Bose–Hubbard model on the square lattice at filling 3/4

Each site of the infinite square lattice holds any number of bosons, n = b†b. A site has 4 neighbours.
H = −Σ_⟨ij⟩ K_ij + Σ u_i, with K_ij = b_i†b_j + h.c. and u = (5/2)n(n − 1).
Bound e, the lowest energy per site at mean density ⟨n⟩ = 3/4.

Bounds and percentage ranges are rounded outwards (lower ends down, upper ends up). Gaps and other percentages come from the printed numbers.

Anderson's bound writes H as a sum of overlapping cluster Hamiltonians h, each at least its lowest level. A chemical potential handles the density: replacing u by v = u + 1.88n shifts e by 1.41. Each h conserves N = Σ n, so small N can be diagonalized (levels at or near the minimum are rounded down, to certified floors). For the tail of large N, h is bounded by a sum of one-site floors, since ±K_ij ≤ n_i + n_j.
A bond has h = −K₁₂ + ¼(v₁ + v₂). On |1, 1⟩, |2, 0⟩ (symmetrized) it is [0.94, −2; −2, 2.19]. For N = 0…2 the lowest levels are 0, −0.5301, −0.5304. For whole n the floor is 0.625n² − 1.155n ≥ 0.7n − 1.23 on each end, so h ≥ 0.7N − 2.46, which is at least −0.36 from N = 3 on. So e ≥ −1.41 + 2 × (−0.5304) ≥ −2.471.

For the star of bonds around a site, let h be 0.57u + 0.71n at the centre, plus the mean of 0.43u + 0.96n − 2K over its 4 neighbours. For N = 0…9 the lowest levels are 0, −0.552, −0.843, −0.978, −0.98, −0.851, −0.589, −0.194, 0.331, 0.986. For whole n the floor is 1.425n² − 2.715n ≥ 0.7n − 1.99 on the centre and 0.26875n² − 0.52875n ≥ 0.7n − 1.3825 on each of 4 tips, so h ≥ 0.7N − 7.52, which is at least −0.52 from N = 10 on. The stars add up to H with u replaced by u + 1.67n, so e ≥ −1.2525 − 0.98 ≥ −2.233.

Trial states bound e from above. The best Gutzwiller product of one-site states that was found has probabilities P(0), P(1), … ≈ 0.379, 0.501, 0.112, 0.008, <0.001, … with |⟨b⟩| = 0.83. From its unrounded amplitudes, on-site energy 0.688 and hopping −2.725 give e ≤ −2.037. Products of clusters of 2 sites, holding 1/4 of the bonds, give −2.047. Those of 4 sites, holding 1/2 of the bonds, give −2.060.

In the table, a cluster's bonds first have equal weights within a class, each with its share of its ends. Then each u, n and bond gets its own weight. The chemical potential is optimized for every entry. Sectors up to the listed N are certified one by one, on symmetric states, which hold the lowest level by Perron–Frobenius. A double star is a bond and every bond that touches it. 'With all neighbours' adds every adjacent site, and all bonds among them. Gaps from the reweighted bounds to −2.060 are relative to T = 2.72, the size of the hopping energy in the cluster product.
clusters | sites | N ≤ | states in the largest sector | e ≥ (equal) | e ≥ (reweighted) | gap | seconds
bonds | 2 | 24 | 13 | −2.471 | −2.471 | 15% | 0.05
4-rings | 4 | 7 | 20 | −2.315 | −2.315 | 9.4% | 0.03
stars | 5 | 10 | 94 | −2.236 | −2.233 | 6.4% | 0.1
two 4-rings on one bond | 6 | 10 | 784 | −2.222 | −2.213 | 5.6% | 0.3
double stars | 8 | 15 | 6149 | −2.198 | −2.183 | 4.5% | 1
bonds with all neighbours | 8 | 15 | 43890 | −2.195 | −2.181 | 4.4% | 9

Once averaged over the lattice's symmetries, a state has the same ⟨n⟩, ⟨u⟩ and ⟨K⟩ throughout each class, and reweighting exploits that. The optimum of the equally weighted bonds with all neighbours has these uncertified averages:
part | averages | its best share of the class's u or K
α: 2 sites of degree 4 | ⟨n⟩ = 0.75, ⟨u⟩ = 0.601 | 0.64
β: 2 sites of degree 1 | ⟨n⟩ = 0.74, ⟨u⟩ = 0.501 | 0.08
γ: 4 sites of degree 2 | ⟨n⟩ = 0.75, ⟨u⟩ = 0.566 | 0.28
1 bond α–α | ⟨K⟩ = 1.35 | 0.26
2 bonds α–β | ⟨K⟩ = 1.39 | 0.20
4 bonds α–γ | ⟨K⟩ = 1.37 | 0.48
2 bonds γ–γ | ⟨K⟩ = 1.42 | 0.06
After reweighting, ⟨u⟩ = 0.588 on sites and ⟨K⟩ = 1.38 on bonds. Leaving the weights of n, of u or of the bonds unoptimized gives −2.183, −2.191 or −2.193. With all weights free, also making equivalent sites agree on every P(n) up to n = 4 adds nothing visible. At the reweighted optimum (−2.181) the 8-site cluster has N = 6, and P(n) ≈ 0.363, 0.529, 0.103, 0.005, <0.001, … on a site of degree 4, against 0.375, 0.508, 0.110, 0.007, <0.001, … in the cluster product. Thus −2.181 ≤ e ≤ −2.060, and the Gutzwiller bound is too high by 0.84% to 5.3% of T.

With the hopping scaled by s, using reweighted double stars:
s | e ≥ | Gutzwiller e ≤ | its largest |⟨b⟩|
1/4 | −0.340 | −0.269 | 0.61
1/2 | −0.870 | −0.756 | 0.76
3/4 | −1.504 | −1.371 | 0.80
5/4 | −2.884 | −2.728 | 0.84
3/2 | −3.598 | −3.435 | 0.84
2 | −5.047 | −4.873 | 0.85
As e is concave in s, the true hopping energy at s = 1 is at least (−5.047 + 2.06)/1 = −2.987 and at most (−2.06 + 0.87)/0.5 = −2.38.